Ising model on the body-centred tetragonal lattice, with J₁, J₂, J₃ and Y

The infinite body-centred tetragonal lattice consists of the integer points (x, y, z) with all three coordinates even or all odd, with metric R² = x² + y² + 3z². Each site has a spin σ = ±1, and H = Σ J σᵢσⱼ + Σ Y σᵢσⱼσₖσₗ, counting each pair once, with couplings labelled by symmetry class. Y acts on every image of the tetrahedron (0,0,0), (2,0,0), (1,−1,1), (1,1,1) (2 per site).

class | R² | example | pairs per site
1 | 4 | (0,0,0) to (2,0,0) | 2
2 | 5 | (0,0,0) to (1,1,1) | 4
3 | 8 | (0,0,0) to (2,2,0) | 2

Bound the ground-state energy per site, E₀, for (J₁, J₂, J₃, Y) = (3, −1, 2, 1), (3, 3, 1, −1), (20, −12, 10, −7) and (3, 1, 2, −1).

With spatial averages C = ⟨σᵢσⱼ⟩ and U = ⟨σᵢσⱼσₖσₗ⟩, the energy per site is E = 2J₁C₁ + 4J₂C₂ + 2J₃C₃ + 2YU. An inequality that holds in every state of a small cluster can be averaged over all the cluster's symmetry images. That makes it a linear constraint on these moments in any configuration, periodic or not. Below, a, b, c, … are the values on a cluster's sites, in order, and brackets give the classes of their pairs. Each step adds a constraint that the last optimum violates, and minimizes E again. The steps were picked from a wider search, with the final certificate known.

For (3, −1, 2, 1), E = 6C₁ − 4C₂ + 4C₃ + 2U. Term by term, E ≥ −16 at the moments (C₁, C₂, C₃, U) = (−1, 1, −1, −1).
On the right triangle a (0,0,0), b (2,0,0), c (0,2,0) [ab, ac in class 1; bc in 3], ⟨(a+b+c)²⟩ = 3 + 4C₁ + 2C₃ ≥ 1, as the sum is odd, so L₁ = 1 + 2C₁ + C₃ ≥ 0. It was −2 at the last optimum; now linear programming gives E ≥ −10 at (0, 1, −1, −1).
On the triangle a (0,0,0), b (2,2,0), c (1,1,1) [ac, bc in 2; ab in 3], (a+b−c)² ≥ 1 gives L₂ = 1 − 2C₂ + C₃ ≥ 0. It was −2; now E ≥ −8 at (−1, 1, 1, −1).
On (0,0,0), (2,0,0), (1,1,1) [ab in 1; ac, bc in 2], (a+b−c)² ≥ 1 gives L₃ = 1 + C₁ − 2C₂ ≥ 0. It was −2; now E ≥ −20/3 at (−1/3, 1/3, −1/3, −1).
On the tetrahedron a (0,0,0), b (2,0,0), c (1,−1,1), d (1,1,1) [ab, cd in 1; ac, ad, bc, bd in 2; abcd in U], ⟨(1−a)(1−b)(1+c)(1+d) + (1+a)(1+b)(1−c)(1−d)⟩ = 2 + 4C₁ − 8C₂ + 2U, so L₄ = 1 + 2C₁ − 4C₂ + U ≥ 0. It was −2; now E ≥ −6 at (0, 0, −1, −1).
The certificate is E + 6 = 2L₁ + L₄ + 2(1 + C₃) + (1 + U), in which no term is negative. From above, a search of periodic cells suggests σ = −1 only where x − z ≡ 0 mod 4 (2-site cell). Per cell 2 of 4, 4 of 8 and 4 of 4 pairs are antiparallel, which matches the optimum, so E₀ = −6.
Relative to the ordering energy (a uniformly random configuration’s energy minus this one’s), 6, the gap went 167%, 67%, 33%, 11%, 0, and dropping one constraint reopens it to 67% (L₁) or 11% (L₄). For general couplings the multipliers are J₁ + J₂ on L₁, −J₂ on L₄, 2J₃ − J₁ − J₂ on (1 + C₃) and J₂ + 2Y on (1 + U). Varying Y alone, the proof holds for Y ≥ 1/2.

For (3, 3, 1, −1), E = 6C₁ + 12C₂ + 2C₃ − 2U. With L₁ to L₄, E ≥ −18 at (−1, −1, 1, 1).
On the sites of L₃, (a+b+c)² ≥ 1 gives L₅ = 1 + C₁ + 2C₂ ≥ 0. It was −2; now E ≥ −10 at (0, −1/2, −1, 1).
On the sites of L₂, (a+b+c)² ≥ 1 gives L₆ = 1 + 2C₂ + C₃ ≥ 0. It was −1; now E ≥ −26/3 at (−1/3, −1/3, −1/3, 1).
On a (0,0,0), b (2,0,0), c (0,2,0), d (2,2,0), e (1,1,1) [ab, ac, bd, cd in 1; ae, be, ce, de in 2; ad, bc in 3], ⟨(a+b+c+d+e)²⟩ = 5 + 8C₁ + 8C₂ + 4C₃ ≥ 1, so L₇ = 1 + 2C₁ + 2C₂ + C₃ ≥ 0. It was −2/3; now E ≥ −8 at (0, −1/2, 0, 1).
The certificate is E + 8 = 4L₅ + L₆ + L₇ + 2(1 − U). Take σ = −1 only where 3x − y ≡ 0, 2 mod 8 (4-site cell). Per cell 4 of 8, 12 of 16 and 4 of 8 pairs are antiparallel, which matches the optimum, so E₀ = −8.
Relative to the ordering energy, 8, the gap went 125%, 25%, 8.3%, 0, and dropping one constraint reopens it to 50% (L₅), 25% (L₆) or 8.3% (L₇). For general couplings the multipliers are 2J₂ − 2J₃ on L₅, J₂ + J₃ − J₁ on L₆, J₁ − J₂ + J₃ on L₇ and −2Y on (1 − U). Varying Y alone, the proof holds for Y ≤ 0.

For (20, −12, 10, −7), E = 40C₁ − 48C₂ + 20C₃ − 14U. With L₁ to L₇, E ≥ −50 at (−1/3, 1/3, −1/3, 1).
On the sites of L₇, ⟨(a+b+c+d−e)²⟩ = 5 + 8C₁ − 8C₂ + 4C₃ ≥ 1, so L₈ = 1 + 2C₁ − 2C₂ + C₃ ≥ 0. It was −2/3; now E ≥ −38 at (0, 1/2, 0, 1).
The certificate is E + 38 = 2L₂ + 4L₃ + 18L₈ + 14(1 − U). Take σ = −1 only where x − y ≡ 0, 2 mod 8 (4-site cell). Per cell 4 of 8, 4 of 16 and 4 of 8 pairs are antiparallel, which matches the optimum, so E₀ = −38.
Relative to the ordering energy, 38, the gap went 32%, 0, and dropping one constraint reopens it to 11% (L₂) or 32% (L₈). Dropping just L₃ costs nothing. As C₃ = (1/2)L₂ − L₃ + (1/2)L₈, any configuration within ε of E₀ has −(1/4)ε ≤ C₃ ≤ (1/4)ε.

For (3, 1, 2, −1), E = 6C₁ + 4C₂ + 4C₃ − 2U. With L₁ to L₈, E ≥ −6 at (0, 0, −1, 1).
The certificate is E + 6 = (5/2)L₇ + (1/2)L₈ + (1 + C₃) + 2(1 − U). Take σ = −1 only at (0,0,0), (2,0,0), (3,1,1), (1,1,3), with periods (4,0,0), (0,4,0), (2,2,2) (8-site cell). Per cell 8 of 16, 16 of 32 and 16 of 16 pairs are antiparallel, which matches the optimum, so E₀ = −6.
Relative to the ordering energy, 6, dropping one constraint reopens the gap to 11% (L₇). Dropping just L₈ costs nothing. The simpler choice of σ = −1 only where x − y ≡ 0 mod 4 (2-site cell) has moments (−1, 0, 1, 1), so the certificate's nonzero term is 1 + C₃ = 2, and it lies 2 above the lower bound.

The searches whose results were kept took 0.8 s.